Stability against breakup of charges (−1, +2, +2, −3) of masses (5, 3, 3, 1)

Four point charges move in continuous three-dimensional space, with H = Σ pᵢ²/2mᵢ + Σᵢ<ⱼ qᵢqⱼ/rᵢⱼ and ħ = 1. Particles 1 to 4 have charges −1, +2, +2, −3 and masses 5, 3, 3, 1. E is the bottom of the spectrum, at zero total momentum, with identical particles symmetric in space. Labels such as 12 name groups of particles. Is there a bound state, and by how much?

All bounds are rounded outwards (lower ones down, upper ones up). Percentages come from the printed numbers and, except the first trial function's, are rounded down.

By the HVZ theorem the continuum starts at the lowest breakup into two fragments. A trial energy proves binding only against lower bounds on those. A fragment with no attraction counts as 0, and a pair with attraction −g/r and ν = 1/mᵢ + 1/mⱼ has −g²/(2ν). Triples are bounded below by a verified local energy (Barta) or by their pairs. Upper bounds come from Gaussians or from their own breakups. Rounded outwards:
12, 13: g = 2, ν = 8/15, energy −3.75
24, 34: g = 6, ν = 4/3, energy −13.5
123: [−3.7565, −3.7500], not shown to be below its pair 12
124, 134: [−13.5306, −13.5000], not shown to be below its pair 24
234: [−18.3296, −18.2906], at least 35% below its pair 24

The breakups, up to symmetry, are:
fragments | their charges | energy
234 + 1 | +1, −1 | [−18.3296, −18.2906]
12 + 34 | +1, −1 | −17.25
124 + 3 | −2, +2 | [−13.5306, −13.5000]
123 + 4 | +3, −3 | [−3.7565, −3.7500]
14 + 23 | −4, +4 | 0
The lowest is 234 + 1. If the lowest breakup has oppositely charged fragments, their 1/r tail binds them. Here every breakup is of that type. So the system is bound whatever a trial function gives.

A first trial function is exp(−Σ aᵢⱼrᵢⱼ²), with a₁₂ = a₁₃ = 1.7, a₂₄ = a₃₄ = 3.1 and the rest zero. Its kinetic energy is (3/2)Σaν ≈ (3/2)(2 × 1.7 × 8/15 + 2 × 3.1 × 4/3) ≈ 15.12. Each ⟨1/r⟩ is √(8/(πΩ)), where Ω is the pair's resistance in a network of conductances aᵢⱼ: Ω₁₂ = Ω₁₃ = 0.3983, Ω₁₄ = 0.4554, Ω₂₃ = 0.4167, Ω₂₄ = Ω₃₄ = 0.2655. The potential energy is −4 × 2.529 + 3 × 2.365 + 4 × 2.472 − 12 × 3.097 ≈ −30.30. The total, about −15.18, is 17% short of −18.3296.

Sums of such Gaussians, symmetrized and with every aᵢⱼ locally optimized as a random search adds terms, under a growing cap on their widths, give in ball arithmetic the upper bounds U. Margins are relative, and rounded down.
Gaussians | U | margin below −18.3296 | below −18.2906 (no proof) | seconds
1 | −17.11 | −6.66% | −6.46% | 0.03
3 | −19.30 | 5.29% | 5.51% | 0.1
8 | −20.08 | 9.54% | 9.78% | 0.3
20 | −20.3004 | 10.7% | 10.9% | 1.2
60 | −20.3405 | 10.9% | 11.2% | 2.3
200 | −20.3433 | 10.9% | 11.2% | 11

U first passes −18.3296 with three Gaussians. The system is bound, by at least 2.01. A separate splitting of H into triples gives E ≥ −21.950, so the binding energy is at most 3.66.

In the last trial state (⟨1/r⟩ is rounded so as to raise the energy, and ⟨r⟩ is uncertified):
pairs | qᵢqⱼ | ⟨1/r⟩ | ⟨r⟩ | ⟨r⟩ of the pair alone
12, 13 | −2 | 2.8420 | 0.519 | 0.400
14 | +3 | 2.1379 | 0.605 | –
23 | +4 | 2.4000 | 0.523 | –
24, 34 | −6 | 3.7776 | 0.409 | 0.333